Raising a lower bound a few operators at a time: 7 electrons in 6 orbitals of AlN⁻ at 1.48 Å

AlN⁻, with its nuclei 1.48 Å apart along z. We keep 7 electrons in 6 atom-centred combinations of ROHF/cc-pVDZ orbitals of the doublet, and freeze the other 14. They are 1 = px(Al), 2 = px(N), 3 = py(Al), 4 = py(N), 5 = s(Al), 6 = pz(N).

Let a_p and b_p remove an up and a down electron from orbital p, and E_pq = a_p†a_q + b_p†b_q. Then H = Σ h_pq E_pq + ½ Σ (pq|rs) (E_pq E_rs − δ_qr E_ps) is defined by these rounded integrals, with h_pq = h_qp and (pq|rs) = (qp|rs) = (rs|pq). Any others are set to zero. That can drop small repulsion integrals. With that and the rounding, this H is only a model of the active space. Energies are in millihartree.
h11 = −1521, h22 = −2737, h33 = −1521, h44 = −2737, h55 = −1546, h66 = −2771, h12 = −94, h34 = −94, h56 = 84
(11|11) = 313, (11|22) = 270, (11|33) = 277, (11|44) = 261, (11|55) = 292, (11|66) = 259, (22|22) = 683, (22|33) = 261, (22|44) = 614, (22|55) = 217, (22|66) = 609, (33|33) = 313, (33|44) = 270, (33|55) = 292, (33|66) = 259, (44|44) = 683, (44|55) = 217, (44|66) = 609, (55|55) = 344, (55|66) = 214, (66|66) = 679
(12|12) = 8, (13|13) = 18, (15|15) = 57, (16|16) = 4, (24|24) = 34, (25|25) = 2, (26|26) = 36, (34|34) = 8, (35|35) = 57, (36|36) = 4, (45|45) = 2, (46|46) = 36, (56|56) = 2
(11|56) = −8, (22|12) = −7, (22|34) = −6, (22|56) = −5, (33|56) = −8, (44|12) = −6, (44|34) = −7, (44|56) = −5, (55|12) = −8, (55|34) = −8, (55|56) = −2, (66|12) = −8, (66|34) = −8, (66|56) = −5
(12|34) = 5, (12|56) = −2, (13|24) = 5, (15|16) = −7, (15|25) = −7, (15|26) = −3, (34|56) = −2, (35|36) = −7, (35|45) = −7, (35|46) = −3

E₀ is the lowest energy of this finite-basis H for 7 electrons with total spin 1/2. ⟨H⟩ is linear in the moments γ_pq = ⟨E_pq⟩ and Γ(pq|rs) = ⟨E_pq E_rs⟩ − δ_qr γ_ps, the spin-free one- and two-electron reduced density matrices (RDMs). As H is real, we can take the state to be real, with γ_pq = γ_qp and Γ(pq|rs) = Γ(rs|pq) = Γ(qp|sr). Minimizing ⟨H⟩ over all values of the moments that meet a chosen set of necessary conditions is a semidefinite program, and gives a lower bound (the variational 2-RDM method, or bootstrap).

Our operators are the excitations E_pq, the triplet excitations M_pq = √6 b_p†a_q, the singlet pairs S_pq = b_q a_p + b_p a_q, the triplet pairs T_pq = √6 a_q a_p, the hole pairs S† and T†, and c_p = √2 a_p and c†. The square roots only clear fractions. Averaging a state over all directions of its spin leaves γ and Γ unchanged, so we always do so, for trial states too. Then γ and Γ determine the averages of our operators' products. Normal ordering gives
⟨E_pq†E_rs⟩ = δ_pr γ_qs + Γ(qp|rs)
⟨M_pq†M_rs⟩ = 3δ_pr γ_qs − Γ(qp|rs) − 2Γ(qs|rp)
⟨S_pq†S_rs⟩ = Γ(pr|qs) + Γ(ps|qr)
⟨T_pq†T_rs⟩ = Γ(pr|qs) − Γ(ps|qr)
For holes, add 2δ_pq w_rs + 2δ_rs w_pq − δ_ps w_rq − δ_rq w_ps to each Γ(pq|rs), where w = δ − γ.

The N-representability conditions that we impose are:
- Sum rules, two for the number of electrons and one for the total spin: Σ γ_pp = 7, Σ_r Γ(pq|rr) = 6γ_pq and Σ Γ(pq|qp) = −12.
- Box bounds: 0 ≤ γ_pp ≤ 2, 0 ≤ Γ(pp|qq) ≤ 4, and any other γ is within ±1 and Γ within ±2.
- ⟨A†A⟩ ≥ 0 for each single operator A above.
- The square O†O has ⟨O†O⟩ ≥ 0 for every real combination O of the operators in a chosen basis, so that their moment matrix ⟨A†B⟩ is positive semidefinite. It has a block for each type of operator, and the constant 1 counts as type E. Complete blocks give the P (S, T), Q (S†, T†) and G (E, M) conditions.

This H is small enough to diagonalize, so we do that first. To make a trial state, we take the main kets of the exact lowest state, and optimize and round their amplitudes. This trial state, which we don't normalize, gives an upper bound. In its kets, pq creates the singlet pair a_p†b_q† + a_q†b_p†, pp creates a_p†b_p†, and a lone p creates a_p†.
ψ = 20|22 44 55 6⟩ + 18|12 44 55 6⟩ + 18|22 34 55 6⟩ + 8|12 34 55 6⟩ + 7|11 44 55 6⟩ + 7|22 33 55 6⟩ + 6|12 34 66 5⟩ + 6|12 44 66 5⟩ + 6|22 34 66 5⟩ + 5|11 44 66 5⟩ + 5|22 33 66 5⟩ + 4|22 44 66 5⟩ + 3|11 34 66 5⟩ + 3|12 33 66 5⟩ − 2|11 22 34 6⟩ − 2|11 22 44 6⟩ + 2|11 34 55 6⟩ − 2|12 33 44 6⟩ + 2|12 33 55 6⟩ − 2|22 33 44 6⟩ + 2|22 46 55 3⟩ + 2|26 44 55 1⟩ + |14 36 55 2⟩ + |16 23 55 4⟩
Its energy is U ≈ −8642.180. The orbitals hold 0.57, 1.44, 0.57, 1.44, 1.82 and 1.16 electrons. By the gap we mean U minus the lower bound, and by a gain or loss a rise or fall of the lower bound. We also solve with complete blocks beforehand, and use that bound and E₀ to judge our progress and decide when to stop.

We start from 93 operators, and add 7 by a quick search that, after each solve, takes the candidate with the highest estimated gain per operator. That gives this basis:
Complete blocks: c, c†
Block E: all but E16, E23, E25, E32, E36, E42, E46, E56, E61, E63, E64 and E65
Block M: all but M12, M16, M21, M23, M24, M25, M32, M36, M42, M46, M52, M56, M61, M63 and M64
Block S: all but S12, S16, S23, S24, S25, S36 and S46
Block S†: all but S12†, S16†, S23†, S24†, S25†, S36†, S46† and S56†
Block T: T13, T14, T15, T26, T34, T35, T45
Block T†: T13†, T14†, T15†, T26†, T34†, T35†, T45†, T56†
The bound is then −8756.0.

At each step we look for single operators or small groups that would rule out the current minimizer, and shortlist them, mainly by cheap estimates that use ψ. We try each candidate by solving again, and keep the one that raises the bound most per operator. Those that we show or work through are picked afterwards: the winner, and a sample that favours large gains and violations. Choices are made before rounding, and ties or very near ties are broken arbitrarily. Gains, losses and computed bounds follow from the rounded gaps, so a very small gain or loss shows as zero. Moments, matrix entries, weights and other diagnostics are each rounded from unrounded values, so they can disagree in the last digits, or show as zero when small. Numbers are computed in floating point unless they are called proved. Proved bounds are rounded outwards, and the windows between them come from the printed numbers. By the minimizer we mean the optimal moments, taken near their analytic centre if they aren't unique.

The dual solution is a certificate: it writes ⟨H⟩ as the bound plus nonnegative terms, such as weighted squares. A term's slack is its value in ψ, so the slacks add up to the gap and show where the bound, or ψ, falls short. In a tight certificate, an operator's square can therefore have a large weight only if the operator nearly annihilates ψ. A certificate's split into squares isn't unique, so squares that we quote in different places can come from different splits.

Step 1. The gap is 113.8. We try 24 candidates.
Slack in each block or other part of the certificate, leaving out any that rounds to zero: box bounds 14, single operators 11, E 33, M 20, S 12, S† 12, T† 2, c† 10.
Terms with most slack, taking at most one from each block: the square of M11 + 0.96 M65 + 0.91 M33 + 0.33 M22 + … with weight 4.6 has 14; the square of E11 + 0.95 E55 + 0.83 E33 − 2.17 + … with weight 146 has 13; the square of c5† − 0.67 c6† with weight 79 has 10.
The off-diagonal moments that lower the minimizer's energy most, relative to ψ, are Γ(44|56) = 2 (−0.44 in ψ; coefficient −10 in ⟨H⟩, counting every term with this moment), γ56 = −0.45 (−0.33 in ψ; coefficient 168 in ⟨H⟩), Γ(15|61) = 1.45 (0.12 in ψ; coefficient −14 in ⟨H⟩) and Γ(35|63) = 1.43 (0.12 in ψ; coefficient −14 in ⟨H⟩).
As a check, we then solve for each operator not yet in block E, with these gains: E16 → 1.4; E23 → 0.0; E25 → 5.1; E32 → 0.0; E36 → 1.3; E42 → 2.9; E46 → 7.2; E56 → 26.2; E61 → 3.7; E63 → 5.2; E64 → 6.3; E65 → 30.8.
And for each not yet in block M: M12 → 4.2; M16 → 0.0; M21 → 11.9; M23 → 0.0; M24 → 0.5; M25 → 3.8; M32 → 0.0; M36 → 8.6; M42 → 0.5; M46 → 5.1; M52 → 9.8; M56 → 14.0; M61 → 0.3; M63 → 12.9; M64 → 4.9.
And for each not yet in block S: S12 → 10.9; S16 → 0.0; S23 → 0.2; S24 → 0.5; S25 → 1.2; S36 → 0.9; S46 → 8.7.
And for each not yet in block S†: S12† → 11.8; S16† → 0.2; S23† → 0.2; S24† → 0.0; S25† → 6.9; S36† → 2.0; S46† → 14.9; S56† → 28.2.
The best of these is also the best of our candidates. We keep E65, which moves an electron from s(Al) to pz(N).

If a square averages to −v at the minimizer, forcing it up to zero should raise the bound by about kv²/2, where k is its stiffness. A new operator often gains more than that, since it allows other squares too. One extra solve gives the stiffness of every square: 1/k = gᵀ(∇²Φ)⁻¹g, where g is the gradient of that average with respect to the independent moments, and Φ = −μ Σ log det is the interior-point solver's barrier, summed over the blocks and scalar inequalities, at the central path's point with μ = gap/200.

Step 2. The gap is 83.0. We try 26 candidates, and show 8.
Slack by part: single operators 13, E 37, M 10, S 11, S† 11, T 1.
(a) The minimizer has Γ(35|46) = 0.47 (−0.02 in ψ; coefficient −6 in ⟨H⟩) and Γ(36|45) = 0.47 (−0.02 in ψ; coefficient 0 in ⟨H⟩). For A = M45, B = M63 and C = M35,
⟨A†A⟩ = 3γ55 − 2Γ(44|55) − Γ(45|54) = 1.42
⟨A†B⟩ = −2Γ(35|46) − Γ(36|45) = −1.42, ⟨B†B⟩ = 3γ33 − 2Γ(33|66) − Γ(36|63) = 0.56
⟨A†C⟩ = −2Γ(34|55) − Γ(35|54) = −2.26, ⟨B†C⟩ = −3Γ(35|36) = −0.66, ⟨C†C⟩ = 3γ55 − 2Γ(33|55) − Γ(35|53) = 3.92
So O = A + B + 0.6C has ⟨O†O⟩ = −3.0, against 0.85 in ψ.
Adding M63 would give the enlarged matrix the lowest eigenvalue −1.4, whose eigenvector's square has stiffness 9.0, which suggests a gain of 8.8. It gains 6.2.
(b) The minimizer has Γ(45|46) = 0.57 (0.01 in ψ; coefficient 0 in ⟨H⟩), γ44 = 1.38, γ55 = 1.75, γ66 = 1.33, Γ(44|44) = 0.86, Γ(55|66) = 2.26 and Γ(56|65) = −1.00. For O = S44† − S56†,
⟨O†O⟩ = [4 − 4γ44 + 2Γ(44|44)] + [2 − γ55 − γ66 + Γ(55|66) + Γ(56|65)] − 4Γ(45|46) = 0.20 + 0.18 − 2.28 = −1.90, against 0.14 in ψ.
Adding S56† would give eigenvalue −1.5 and stiffness 6.2, so we expect 7.0. It gains 15.4.
(c) The minimizer has Γ(45|46) = 0.57 (0.01 in ψ; coefficient 0 in ⟨H⟩) and Γ(35|46) = 0.47 (−0.02 in ψ; coefficient −6 in ⟨H⟩). For A = E46, B = E53 and C = E54,
⟨A†A⟩ = γ66 + Γ(46|64) = 0.32
⟨A†B⟩ = Γ(35|46) = 0.47, ⟨B†B⟩ = γ33 + Γ(35|53) = 0.07
⟨A†C⟩ = Γ(45|46) = 0.57, ⟨B†C⟩ = γ34 + Γ(35|54) = −0.03, ⟨C†C⟩ = γ44 + Γ(45|54) = 0.22
So O = A − 0.8B − 0.8C has ⟨O†O⟩ = −1.2, against 0.52 in ψ.
Adding E46 would give eigenvalue −0.70 and stiffness 18, so we expect 4.4. It gains 3.4.
Gains from other candidates: E25 → 4.7; M56 → 4.4; M64 → 2.7; S25† → 3.5; T36 → 1.3.
We keep S56†, which puts a singlet pair into s(Al) and pz(N). The new certificate has S56† in the square of S55† − 0.37 S56† + 0.19 S33† + 0.15 S11† + …, with weight 64, and its cross terms with S56† supply 96 of the coefficient 168 of γ56 in ⟨H⟩.

Step 3. The gap is 67.6. We try 28 candidates, and show 11.
Terms with most slack: the square of E11 + 0.95 E55 + 0.79 E33 − 1.98 + … with weight 129 has 14; the square of M55 − 0.58 M65 − 0.25 M11 − 0.2 M33 + … with weight 26 has 9.
(a) The minimizer has Γ(15|25) = 0.62 (0.06 in ψ; coefficient −14 in ⟨H⟩), γ11 = 0.66, γ55 = 1.73, Γ(11|55) = 1.03, Γ(15|51) = −0.64, Γ(22|55) = 2.34 and Γ(25|52) = −0.95. For O = M51 + 0.8 M25,
⟨O†O⟩ = [3γ11 − 2Γ(11|55) − Γ(15|51)] + 0.64[3γ55 − 2Γ(22|55) − Γ(25|52)] − 4.8Γ(15|25) = 0.56 + 0.93 − 2.98 = −1.49, against 0.90 in ψ.
Adding M25 would give eigenvalue −1.3 and stiffness 12, so we expect 10. It gains 4.9.
(b) The minimizer has γ22 = 1.32, Γ(11|22) = 0.61, Γ(12|21) = 0.61 and Γ(55|55) = 1.50. For O = S55† − 0.6 S12†,
⟨O†O⟩ = [4 − 4γ55 + 2Γ(55|55)] + 0.36[2 − γ11 − γ22 + Γ(11|22) + Γ(12|21)] − 2.4Γ(15|25) = 0.08 + 0.45 − 1.49 = −0.96, against 0.24 in ψ.
Adding S12† would give eigenvalue −1.1 and stiffness 9.0, so we expect 5.4. It gains 13.4.
(c) For O = E51 − 0.6 E25,
⟨O†O⟩ = [γ11 + Γ(15|51)] + 0.36[γ55 + Γ(25|52)] − 1.2Γ(15|25) = 0.02 + 0.28 − 0.74 = −0.44, against 0.19 in ψ.
Adding E25 would give eigenvalue −0.55 and stiffness 51, so we expect 7.7. It gains 5.3.
Gains from other candidates: E63 → 0.5; M24 → 0.9; M36 → 1.5; M52 → 5.6; M63 and M64 → 3.7; M64 → 0.8; S46 → 2.4; T46 → 0.4.
We keep S12†, which puts a singlet pair into px(Al) and px(N). The operator S12† + 0.6 S11† puts an electron into the bonding combination of px(N) and px(Al), φ2 + 0.6φ1 (where φ_p is orbital p), which already holds 1.93 electrons. So its square averages to only 0.10 in ψ, against 0.94 for S12† alone. The new certificate has S12† in the square of S12† + 0.97 S22† + 0.56 S11† − 0.22 S55† + …, with weight 13, and its cross terms with S12† supply −80 of the coefficient −188 of γ12 in ⟨H⟩.

Step 4. The gap is 54.2. We try 26 candidates, and show 11.
Slack by part: single operators 10, E 22, M 11, S 3, S† 8.
(a) The minimizer has Γ(34|56) = 0.37 (−0.21 in ψ; coefficient −4 in ⟨H⟩). For A = S35† and B = S46†,
⟨A†A⟩ = 2 − γ33 − γ55 + Γ(33|55) + Γ(35|53) = 0.04
⟨A†B⟩ = Γ(34|56) + Γ(36|54) = 0.46, ⟨B†B⟩ = 2 − γ44 − γ66 + Γ(44|66) + Γ(46|64) = 0
So O = A − B has ⟨O†O⟩ = −0.88, against 0.43 in ψ.
Adding S46† would give eigenvalue −0.44 and stiffness 15, so we expect 1.5. It gains 2.3.
(b) The minimizer has γ66 = 1.33 (1.16 in ψ) and Γ(16|62) = 0 (−0.45 in ψ; coefficient 0 in ⟨H⟩). For A = T26† and B = T16†,
⟨A†A⟩ = 6 − 3γ22 − 3γ66 + Γ(22|66) − Γ(26|62) = 0.65
⟨A†B⟩ = −3γ12 + Γ(12|66) − Γ(16|62) = −1.47, ⟨B†B⟩ = 6 − 3γ11 − 3γ66 + Γ(11|66) − Γ(16|61) = 1.33
So O = A + 0.8B has ⟨O†O⟩ = −0.85, against 0.17 in ψ.
Adding T16† would give eigenvalue −0.66 and stiffness 0.18, so we expect less than 0.1. It gains 0.0. The new minimizer satisfies this square mainly by moving Γ(16|62) from 0 to −1.34.
(c) The minimizer has Γ(34|56) = 0.37 (−0.21 in ψ; coefficient −4 in ⟨H⟩). For A = E56, B = E43 and C = E44,
⟨A†A⟩ = γ66 + Γ(56|65) = 0.27
⟨A†B⟩ = Γ(34|56) = 0.37, ⟨B†B⟩ = γ33 + Γ(34|43) = 1.14
⟨A†C⟩ = Γ(44|56) = −0.58, ⟨B†C⟩ = γ34 + Γ(34|44) = 1.42, ⟨C†C⟩ = γ44 + Γ(44|44) = 2.22
So O = A − 0.8B + 0.7C has ⟨O†O⟩ = −0.91, against 0.089 in ψ.
Adding E56 would give eigenvalue −0.54 and stiffness 12, so we expect 1.7. It gains 4.6.
Gains from other candidates: E63 → 0.4; M21 → 0.8; M36 → 1.0; M52 → 0.2; M63 → 1.1; M63 and M64 → 2.6; S12 → 3.9; T25† → 1.0.
We keep E56, which moves an electron from pz(N) to s(Al). The new certificate has E56 in the square of E11 + 0.98 E55 + 0.5 E56 − 2.22 + …, with weight 21.

Step 5. The gap is 49.6. We try 26 candidates, and show 11.
(a) The minimizer has Γ(13|32) = 0 (−0.23 in ψ; coefficient 0 in ⟨H⟩) and Γ(12|33) = 0.50 (0.42 in ψ; coefficient 0 in ⟨H⟩). For A = M23, B = M13 and C = M14,
⟨A†A⟩ = 3γ33 − 2Γ(22|33) − Γ(23|32) = 0.34
⟨A†B⟩ = −2Γ(12|33) − Γ(13|32) = −1.01, ⟨B†B⟩ = 3γ33 − 2Γ(11|33) − Γ(13|31) = 1.50
⟨A†C⟩ = −2Γ(12|34) − Γ(14|32) = −0.61, ⟨B†C⟩ = 3γ34 − 2Γ(11|34) − Γ(13|41) = 1.88, ⟨C†C⟩ = 3γ44 − 2Γ(11|44) − Γ(14|41) = 2.62
So O = A + 0.9B − 0.4C has ⟨O†O⟩ = −0.71, against 0.056 in ψ.
Adding M23 would give eigenvalue −0.44 and stiffness 0.18, so we expect less than 0.1. It gains 0.1. The new minimizer satisfies this square mainly by moving Γ(13|32) from 0 to −1.09.
(b) The minimizer has Γ(12|12) = 0.08 (0.22 in ψ; coefficient 8 in ⟨H⟩) and Γ(13|23) = −0.10 (0.00 in ψ; coefficient 0 in ⟨H⟩). For A = S11, B = S12, C = S33 and D = S22,
⟨A†A⟩ = 2Γ(11|11) = 0.18
⟨A†B⟩ = 2Γ(11|12) = 0.49, ⟨B†B⟩ = Γ(11|22) + Γ(12|21) = 1.06
⟨A†C⟩ = 2Γ(13|13) = 0.10, ⟨B†C⟩ = 2Γ(13|23) = −0.21, ⟨C†C⟩ = 2Γ(33|33) = 0.21
⟨A†D⟩ = 2Γ(12|12) = 0.16, ⟨B†D⟩ = 2Γ(12|22) = 1.20, ⟨C†D⟩ = 2Γ(23|23) = 0.10, ⟨D†D⟩ = 2Γ(22|22) = 1.54
So O = A − B − 0.7C + 0.6D has ⟨O†O⟩ = −0.85, against 0.18 in ψ.
Adding S12 would give eigenvalue −0.46 and stiffness 43, so we expect 4.5. It gains 5.6.
Gains from other candidates: E36 → 0.1; E42 → 1.9; E63 → 1.1; M12 → 0.2; M21 → 1.6; M56 → 1.8; S16 → 0.0; S36† → 1.7; S36† and S46† → 3.5.
We keep S12, which takes a singlet pair from px(Al) and px(N). The operator S12 − 0.6 S22 takes an electron from the antibonding combination of px(Al) and px(N), φ1 − 0.6φ2, which holds only 0.08 electrons. So its square averages to only 0.12 in ψ, against 0.95 for S12 alone. The new certificate has S12 in the square of S12 − 0.85 S11 − 0.58 S22 + 0.13 S34 + …, with weight 12, and its cross terms with S12 supply 3.1 of the coefficient 10 of Γ(13|24) in ⟨H⟩.

Step 6. The gap is 44.0. We try 25 candidates, and show 7.
Terms with most slack: the square of M55 − 0.55 M65 − 0.33 M33 − 0.31 M11 + … with weight 23 has 8; the square of E55 + 0.9 E11 + 0.82 E33 − 2.5 + … with weight 183 has 7.
Off the diagonal, the energy is lowered most by Γ(46|64) = −1.03 (−0.88 in ψ; coefficient 36 in ⟨H⟩), Γ(15|51) = −0.57 (−0.49 in ψ; coefficient 57 in ⟨H⟩) and Γ(35|53) = −0.57 (−0.49 in ψ; coefficient 57 in ⟨H⟩).
add | lowest eigenvector of the enlarged matrix | eigenvalue −v | eigenvector's square in ψ | k | kv²/2 | gain
E63 | 0.7 E63 − 0.6 E54 − 0.4 E53 + 0.06 E45 + … | −0.40 | 0.061 | 18 | 1.4 | 1.3
M21 | 0.8 M21 + 0.4 M33 + 0.3 M66 − 0.2 M22 + … | −0.61 | 0.23 | 0.045 | <0.1 | 1.4
M56 | 0.7 M43 + 0.6 M56 − 0.2 M66 + 0.2 M33 + … | −0.87 | 0.074 | 4.8 | 1.8 | 2.3
S36† | 0.8 S35† − 0.5 S36† − 0.3 S45† | −0.24 | 0.040 | 56 | 1.6 | 2.0
S46† | 0.7 S46† − 0.7 S35† + 0.1 S45† | −0.30 | 0.24 | 21 | 0.9 | 1.2
T16† | 0.8 T26† + 0.6 T16† − 0.2 T15† | −0.42 | 0.062 | 0.12 | <0.1 | 0.0
T25† | 0.8 T25† − 0.5 T26† + 0.2 T15† | −0.20 | 0.039 | 41 | 0.8 | 0.6
We keep M56, which moves an electron from pz(N) to s(Al) and flips its spin. The operator M56 − 0.4 M66 puts an electron into the combination of orbitals φ5 − 0.4φ6, which already holds 1.95 electrons. So its square averages to only 0.13 in ψ, against 0.52 for M56 alone. The new certificate has M56 in the square of M55 − 0.51 M65 − 0.35 M56 + 0.19 M66 − 0.14 M33 + …, with weight 13, and its cross terms with M56 supply −2.6 of the coefficient −14 of Γ(35|63) in ⟨H⟩.

Step 7. The gap is 41.7. We try 24 candidates, and show 9.
(a) The minimizer has Γ(16|62) = 0 (−0.45 in ψ; coefficient 0 in ⟨H⟩) and Γ(66|66) = 0.69 (0.33 in ψ). For A = M21, B = M66 and C = M22,
⟨A†A⟩ = 3γ11 − 2Γ(11|22) − Γ(12|21) = 0.29
⟨A†B⟩ = −Γ(12|66) − 2Γ(16|62) = −1.07, ⟨B†B⟩ = 3γ66 − 3Γ(66|66) = 1.96
⟨A†C⟩ = 3γ12 − 3Γ(12|22) = 0.68, ⟨B†C⟩ = −Γ(22|66) − 2Γ(26|62) = 0.33, ⟨C†C⟩ = 3γ22 − 3Γ(22|22) = 1.63
So O = A + 0.5B − 0.4C has ⟨O†O⟩ = −0.71, against 0.55 in ψ.
Adding M21 would give eigenvalue −0.76 and stiffness 0.045, so we expect less than 0.1. It gains 2.4.
(b) The minimizer has Γ(15|51) = −0.58 (−0.49 in ψ; coefficient 57 in ⟨H⟩) and Γ(22|55) = 2.34 (2.66 in ψ). For A = S15† and B = S25†,
⟨A†A⟩ = 2 − γ11 − γ55 + Γ(11|55) + Γ(15|51) = 0.00
⟨A†B⟩ = −γ12 + Γ(12|55) + Γ(15|52) = −0.16, ⟨B†B⟩ = 2 − γ22 − γ55 + Γ(22|55) + Γ(25|52) = 0.23
So O = A + 0.5B has ⟨O†O⟩ = −0.10, against 0.043 in ψ.
Adding S25† would give eigenvalue −0.081 and stiffness 170, so we expect 0.6. It gains 0.6.
Gains from other candidates: E32 → 0.0; E42 → 0.8; M12 → 2.3; M64 → 0.2; S46† → 1.2; T12 → 0.4; T25† → 0.7.
We keep M21, which moves an electron from px(Al) to px(N) and flips its spin.

Step 8. The gap is 39.3. We try 27 candidates, and show 9.
(a) The minimizer has Γ(15|61) = 0.30 (0.12 in ψ; coefficient −14 in ⟨H⟩) and Γ(15|51) = −0.56 (−0.49 in ψ; coefficient 57 in ⟨H⟩). For A = S15† and B = S16†,
⟨A†A⟩ = 2 − γ11 − γ55 + Γ(11|55) + Γ(15|51) = 0.02
⟨A†B⟩ = −γ56 + Γ(11|56) + Γ(15|61) = 0.37, ⟨B†B⟩ = 2 − γ11 − γ66 + Γ(11|66) + Γ(16|61) = 0.69
So O = A − 0.4B has ⟨O†O⟩ = −0.17, against 0.024 in ψ.
Adding S16† would give eigenvalue −0.18 and stiffness 190, so we expect 3.1. It gains 3.5.
(b) The minimizer has Γ(15|61) = 0.30 (0.12 in ψ; coefficient −14 in ⟨H⟩), Γ(15|51) = −0.56 (−0.49 in ψ; coefficient 57 in ⟨H⟩), γ11 = 0.62 and Γ(16|61) = −0.25. For O = E51 − 0.6 E61,
⟨O†O⟩ = [γ11 + Γ(15|51)] + 0.36[γ11 + Γ(16|61)] − 1.2Γ(15|61) = 0.060 + 0.133 − 0.360 = −0.167, against 0.036 in ψ.
Adding E61 would give eigenvalue −0.21 and stiffness 66, so we expect 1.5. It gains 1.8.
(c) The minimizer has Γ(15|61) = 0.30 (0.12 in ψ; coefficient −14 in ⟨H⟩) and Γ(15|62) = 0.01 (0.19 in ψ; coefficient −6 in ⟨H⟩). For A = M11, B = M12 and C = M56,
⟨A†A⟩ = 3γ11 − 3Γ(11|11) = 1.47
⟨A†B⟩ = 3γ12 − 3Γ(11|12) = 1.86, ⟨B†B⟩ = 3γ22 − 2Γ(11|22) − Γ(12|21) = 2.49
⟨A†C⟩ = −Γ(11|56) − 2Γ(15|61) = −0.35, ⟨B†C⟩ = −Γ(12|65) − 2Γ(15|62) = 0.31, ⟨C†C⟩ = 3γ66 − 2Γ(55|66) − Γ(56|65) = 0.77
So O = A − 0.8B + 0.6C has ⟨O†O⟩ = −0.35, against 0.35 in ψ.
Adding M12 would give eigenvalue −0.42 and stiffness 13, so we expect 1.1. It gains 2.5.
Gains from other candidates: E42 → 0.4; E64 → 1.2; S24† → 1.4; S46† → 0.9; T12 → 0.2; T25† → 0.8.
We keep S16†, which puts a singlet pair into px(Al) and pz(N). The operator S16† + 1.7 S26† puts an electron into the bonding combination of px(Al) and px(N), φ1 + 1.7φ2, which already holds 1.93 electrons. So its square averages to only 0.11 in ψ, against 0.69 for S16† alone. The new certificate has S16† in the square of S15† − 0.79 S26† − 0.47 S16†, with weight 24.

Step 9. The gap is 35.8. We try 29 candidates, and show 13.
(a) The minimizer has Γ(22|44) = 1.76 (2.00 in ψ) and Γ(12|34) = 0.31 (0.50 in ψ; coefficient 10 in ⟨H⟩). For A = T24†, B = T14†, C = T23† and D = T13†,
⟨A†A⟩ = 6 − 3γ22 − 3γ44 + Γ(22|44) − Γ(24|42) = 0.65
⟨A†B⟩ = −3γ12 + Γ(12|44) − Γ(14|42) = −0.81, ⟨B†B⟩ = 6 − 3γ11 − 3γ44 + Γ(11|44) − Γ(14|41) = 1.29
⟨A†C⟩ = −3γ34 + Γ(22|34) − Γ(23|42) = −0.81, ⟨B†C⟩ = Γ(12|43) − Γ(13|42) = 1.09, ⟨C†C⟩ = 6 − 3γ22 − 3γ33 + Γ(22|33) − Γ(23|32) = 1.34
⟨A†D⟩ = Γ(12|34) − Γ(14|32) = 0.45, ⟨B†D⟩ = −3γ34 + Γ(11|34) − Γ(13|41) = −1.70, ⟨C†D⟩ = −3γ12 + Γ(12|33) − Γ(13|32) = −1.70, ⟨D†D⟩ = 6 − 3γ11 − 3γ33 + Γ(11|33) − Γ(13|31) = 2.93
So O = A + 0.8B + 0.7C + 0.6D has ⟨O†O⟩ = −0.54, against 0.093 in ψ.
Adding T23† and T24† would give eigenvalue −0.22 and stiffness 70, so we expect 1.7. They gain 2.2, and separately they gain 0.0 and 0.8.
(b) The minimizer has γ66 = 1.33 (1.16 in ψ) and Γ(46|64) = −1.02 (−0.88 in ψ; coefficient 36 in ⟨H⟩). For A = S46† and B = S45†,
⟨A†A⟩ = 2 − γ44 − γ66 + Γ(44|66) + Γ(46|64) = 0
⟨A†B⟩ = −γ56 + Γ(44|56) + Γ(45|64) = 0.16, ⟨B†B⟩ = 2 − γ44 − γ55 + Γ(44|55) + Γ(45|54) = 0.22
So O = A − 0.5B has ⟨O†O⟩ = −0.11, against 0.075 in ψ.
Adding S46† would give eigenvalue −0.092 and stiffness 210, so we expect 0.9. It gains 2.0.
Gains from other candidates: E23 → 1.7; E32 → 0.6; E42 → 0.8; M23 → 0.6; M42 → 0.9; S23 → 0.2; S24† → 1.1; T12 → 0.8; T24 → 0.0; T12† → 0.4; T24† → 0.8.
We keep S46†, which puts a singlet pair into py(N) and pz(N).

Step 10. The gap is 33.8. We try 30 candidates, and show 6.
add | eigenvector | −v | in ψ | k | kv²/2 | gain
E23 | 0.6 E24 − 0.6 E23 + 0.3 E41 + 0.3 E14 + … | −0.12 | 0.014 | 120 | 0.9 | 0.8
E64 | 0.9 E53 − 0.4 E64 − 0.2 E45 + 0.06 E54 + … | −0.051 | 0.022 | 170 | 0.2 | 0.3
M23 | 0.6 M13 + 0.6 M23 − 0.3 M14 − 0.3 M41 + … | −0.15 | 0.042 | 74 | 0.8 | 0.8
S24† | 0.9 S24† + 0.4 S14† + 0.2 S13† | −0.10 | 0.019 | 290 | 1.5 | 1.7
T12 | 0.7 T12 + 0.7 T34 | −0.24 | 0.040 | 19 | 0.5 | 0.6
T12† | 0.7 T34† + 0.6 T12† − 0.4 T56† | −0.18 | 0.013 | 20 | 0.3 | 0.2
We keep S24†, which puts a singlet pair into px(N) and py(N). To see why S24† and S14† go together, note that S24†|12 34 55 6⟩ = −S14†|22 34 55 6⟩. These kets have amplitudes 8 and 18 in ψ, so they cancel in S24† + 0.44 S14†. Its square averages to 0.019 in ψ, against 0.093 for S24† alone. The new certificate has S24† in the square of S24† + 0.41 S14† + 0.16 S13†, with weight 24, and its cross terms with S24† supply 7.6 of the coefficient 10 of Γ(12|34) in ⟨H⟩.

Step 11. The gap is 32.1. We try 28 candidates, and show 7.
Slack by part: single operators 0.7, E 12.0, M 5.3, S 3.1, S† 10.4, T† 0.6.
Terms with most slack: the square of E55 + 0.9 E33 + 0.83 E11 − 2.57 + … with weight 185 has 7; the square of S46† − 0.31 S45† + 0.1 S35† with weight 43 has 3.8.
(a) The minimizer has γ66 = 1.31 (1.16 in ψ). For A = T26†, B = T16† and C = T15†,
⟨A†A⟩ = 6 − 3γ22 − 3γ66 + Γ(22|66) − Γ(26|62) = 0.64
⟨A†B⟩ = −3γ12 + Γ(12|66) − Γ(16|62) = −0.98, ⟨B†B⟩ = 6 − 3γ11 − 3γ66 + Γ(11|66) − Γ(16|61) = 1.37
⟨A†C⟩ = Γ(12|56) − Γ(16|52) = −0.16, ⟨B†C⟩ = −3γ56 + Γ(11|56) − Γ(15|61) = 0.58, ⟨C†C⟩ = 6 − 3γ11 − 3γ55 + Γ(11|55) − Γ(15|51) = 0.38
So O = A + 0.9B − 0.7C has ⟨O†O⟩ = −0.33, against 0.055 in ψ.
Adding T16† would give eigenvalue −0.15 and stiffness 110, so we expect 1.2. It gains 1.2.
(b) The minimizer has γ66 = 1.31 (1.16 in ψ) and Γ(36|64) = −0.58 (−0.45 in ψ; coefficient 0 in ⟨H⟩). For A = S46† and B = S36†,
⟨A†A⟩ = 2 − γ44 − γ66 + Γ(44|66) + Γ(46|64) = 0.02
⟨A†B⟩ = −γ34 + Γ(34|66) + Γ(36|64) = −0.35, ⟨B†B⟩ = 2 − γ33 − γ66 + Γ(33|66) + Γ(36|63) = 0.54
So O = A + 0.5B has ⟨O†O⟩ = −0.20, against 0.023 in ψ.
Adding S36† would give eigenvalue −0.19 and stiffness 77, so we expect 1.4. It gains 1.6.
Gains from other candidates: M23 → 0.3; M23, M24 and M32 → 1.1; S46 → 0.1; T12 → 0.9; T12† → 0.7.
We keep S36†, which puts a singlet pair into py(Al) and pz(N). The operator S36† + 1.7 S46† puts an electron into the bonding combination of py(Al) and py(N), φ3 + 1.7φ4, which already holds 1.93 electrons. So its square averages to only 0.11 in ψ, against 0.69 for S36† alone. The new certificate has S36† in the square of S35† − 0.69 S46† − 0.42 S36† + 0.19 S45†, with weight 17, and its cross terms with S36† supply −15 of the coefficient −16 of Γ(33|56) in ⟨H⟩.

Step 12. The gap is 30.5. We try 30 candidates, and show 14.
(a) The minimizer has Γ(14|23) = 0.17 (0.00 in ψ; coefficient 0 in ⟨H⟩), Γ(13|24) = −0.09 (0.00 in ψ; coefficient 10 in ⟨H⟩), Γ(11|22) = 0.47, Γ(12|21) = 0.47, Γ(33|44) = 0.50 and Γ(34|43) = 0.50. For O = T12 + T34,
⟨O†O⟩ = [Γ(11|22) − Γ(12|21)] + [Γ(33|44) − Γ(34|43)] + 2[Γ(13|24) − Γ(14|23)] = 0.00 + 0.00 − 0.52 = −0.52, against 0.080 in ψ.
Adding T12 would give eigenvalue −0.25 and stiffness 19, so we expect 0.6. It gains 0.4.
(b) The minimizer has Γ(44|55) = 2.47 (2.66 in ψ) and Γ(45|54) = −1.20 (−1.33 in ψ; coefficient 2 in ⟨H⟩). For A = T45† and B = T36†,
⟨A†A⟩ = 6 − 3γ44 − 3γ55 + Γ(44|55) − Γ(45|54) = 0.329
⟨A†B⟩ = Γ(34|65) − Γ(35|64) = −0.729, ⟨B†B⟩ = 6 − 3γ33 − 3γ66 + Γ(33|66) − Γ(36|63) = 1.38
So O = A + 0.5B has ⟨O†O⟩ = −0.055, against 0.066 in ψ.
Adding T36† would give eigenvalue −0.091 and stiffness 69, so we expect 0.3. It gains 0.3.
(c) The minimizer has Γ(14|23) = 0.17 (0.00 in ψ; coefficient 0 in ⟨H⟩) and Γ(23|42) = −0.47 (−0.59 in ψ; coefficient 0 in ⟨H⟩). For A = E23, B = E24, C = E41 and D = E31,
⟨A†A⟩ = γ33 + Γ(23|32) = 0.23
⟨A†B⟩ = γ34 + Γ(23|42) = 0.32, ⟨B†B⟩ = γ44 + Γ(24|42) = 0.38
⟨A†C⟩ = Γ(14|23) = 0.17, ⟨B†C⟩ = Γ(14|24) = 0.02, ⟨C†C⟩ = γ11 + Γ(14|41) = 0.27
⟨A†D⟩ = Γ(13|23) = −0.03, ⟨B†D⟩ = Γ(13|24) = −0.09, ⟨C†D⟩ = Γ(13|41) = −0.25, ⟨D†D⟩ = γ11 + Γ(13|31) = 0.34
So O = A − 0.7B − 0.7C − 0.5D has ⟨O†O⟩ = −0.24, against 0.048 in ψ.
Adding E23 would give eigenvalue −0.13 and stiffness 83, so we expect 0.7. It gains 1.2.
Gains from other candidates: E61 → 1.0; E63 → 0.0; M12 → 1.0; M23 → 0.1; M23 and M24 → 0.7; M24 → 0.0; M32 and M42 → 0.6; S25† → 0.5; T12† → 0.3; T16† → 1.1; T24† → 0.3.
We keep E23, which moves an electron from py(Al) to px(N). Note that E23|12 34 55 6⟩ = −E13|22 34 55 6⟩ and E23|14 36 55 2⟩ = −E13|22 34 55 6⟩. In ψ, |12 34 55 6⟩, |14 36 55 2⟩ and |22 34 55 6⟩ have amplitudes 8, 1 and 18, so they cancel in E23 + 0.5 E13. Its square averages to 0.018 in ψ, against 0.14 for E23 alone. The new certificate has E23 in the square of E23 + 0.66 E13 − 0.6 E24 − 0.38 E14 + …, with weight 12.

Step 13. The gap is 29.33. We try 30 candidates, and show 6.
Off the diagonal, the energy is lowered most by Γ(15|15) = −0.21 (−0.09 in ψ; coefficient 57 in ⟨H⟩), Γ(35|35) = −0.17 (−0.09 in ψ; coefficient 57 in ⟨H⟩) and Γ(46|64) = −0.99 (−0.88 in ψ; coefficient 36 in ⟨H⟩).
add | eigenvector | −v | in ψ | k | kv²/2 | gain
E63, E64 | 0.6 E64 − 0.6 E63 − 0.5 E53 + 0.08 E54 + … | −0.17 | 0.024 | 99 | 1.4 | 1.95
M12 | 0.7 M11 − 0.4 M12 − 0.4 M55 + 0.3 M43 + … | −0.082 | 0.075 | 180 | 0.61 | 0.95
M32 | 0.7 M31 + 0.7 M41 − 0.3 M32 + … | −0.10 | 0.039 | 94 | 0.47 | 0.47
S23† | 0.7 S24† + 0.5 S23† + 0.4 S13† + 0.2 S14† | −0.056 | 0.019 | 260 | 0.41 | 0.79
T16† | 0.6 T26† + 0.6 T16† − 0.5 T15† | −0.15 | 0.023 | 130 | 1.5 | 1.26
T36† | 0.8 T45† + 0.5 T36† − 0.4 T35† | −0.061 | 0.059 | 65 | 0.12 | 0.14
We keep T16†, which puts a triplet pair into px(Al) and pz(N).

In tables, O combines the new operators, and perhaps some already in the basis, so that its square has a negative average at the minimizer.

Steps 14 to 19, showing only what we keep:
step | gap | add | O | ⟨O†O⟩ | in ψ | gain
14 | 28.07 | E63, E64 | E63 − 0.8 E64 | −0.24 | 0.052 | 2.02
15 | 26.05 | S23† | S24† + 0.7 S23† + 0.4 S13† | −0.074 | 0.041 | 1.00
16 | 25.05 | E61 | E61 − 0.8 E62 | −0.14 | 0.052 | 0.97
17 | 24.08 | E32 | E31 + 0.6 E41 − 0.4 E32 | −0.11 | 0.023 | 1.30
18 | 22.78 | E42 | E42 − 0.9 E41 + 0.3 E32 | −0.065 | 0.013 | 1.40
19 | 21.38 | S25† | S25† + 0.8 S26† + 0.7 S16† | −0.11 | 0.021 | 0.45

With 20 operators added, the bound is −8663.11 and the gap is 20.93. We stop here, after trying one more step and undoing it, because its best candidate, M12, would gain only 0.28. Adding many operators at once and pruning them gives no better small group.

To judge what completing one block would gain, we can add up kv²/2 over the negative eigenvectors that it would have at the last minimizer:
block | lowest eigenvalue | Σ kv²/2 | gain
E | −0.050 | 0.15 | 0.57
M | −0.068 | 0.72 | 1.96
S | −0.0019 | <0.01 | 0.00
T | −0.012 | 0.05 | 0.09
T† | −0.10 | 0.51 | 1.36
Completing every block, which gives all of P, Q and G, would leave a gap of 18.29. Adding the T1 and T2 conditions as well, ⟨O†O + OO†⟩ ≥ 0 for every cubic O, would leave 6.64.

The sum-of-squares certificate for the conditions that we chose, rounded to rational numbers and verified in exact arithmetic, proves E₀ ≥ −8663.11. These are some of its main squares:
weight | operator | slack
173 | E11 + 0.95 E55 + 0.88 E33 − 2.68 + … | 3.8
40 | E33 + 0.46 E55 + 0.41 E43 − 1.34 + … | 0.6
18 | E22 − 0.91 E21 − 0.88 E44 + 0.82 E43 + … | 0.5
16 | S22† + 0.98 S12† + 0.48 S11† + 0.08 S44† + … | 0.3
14 | S34† + 0.99 S44† + 0.49 S33† − 0.06 S12† + … | 0.2
9.4 | M33 + 0.65 M11 + 0.61 M44 + 0.56 M22 + … | 0.7

With the trial state, we have proved −8663.11 ≤ E₀ ≤ −8642.18, a window of 20.93. Our earlier diagonalization gave E₀ ≈ −8644.51, so the lower bound is off by 18.60 and the upper by 2.33.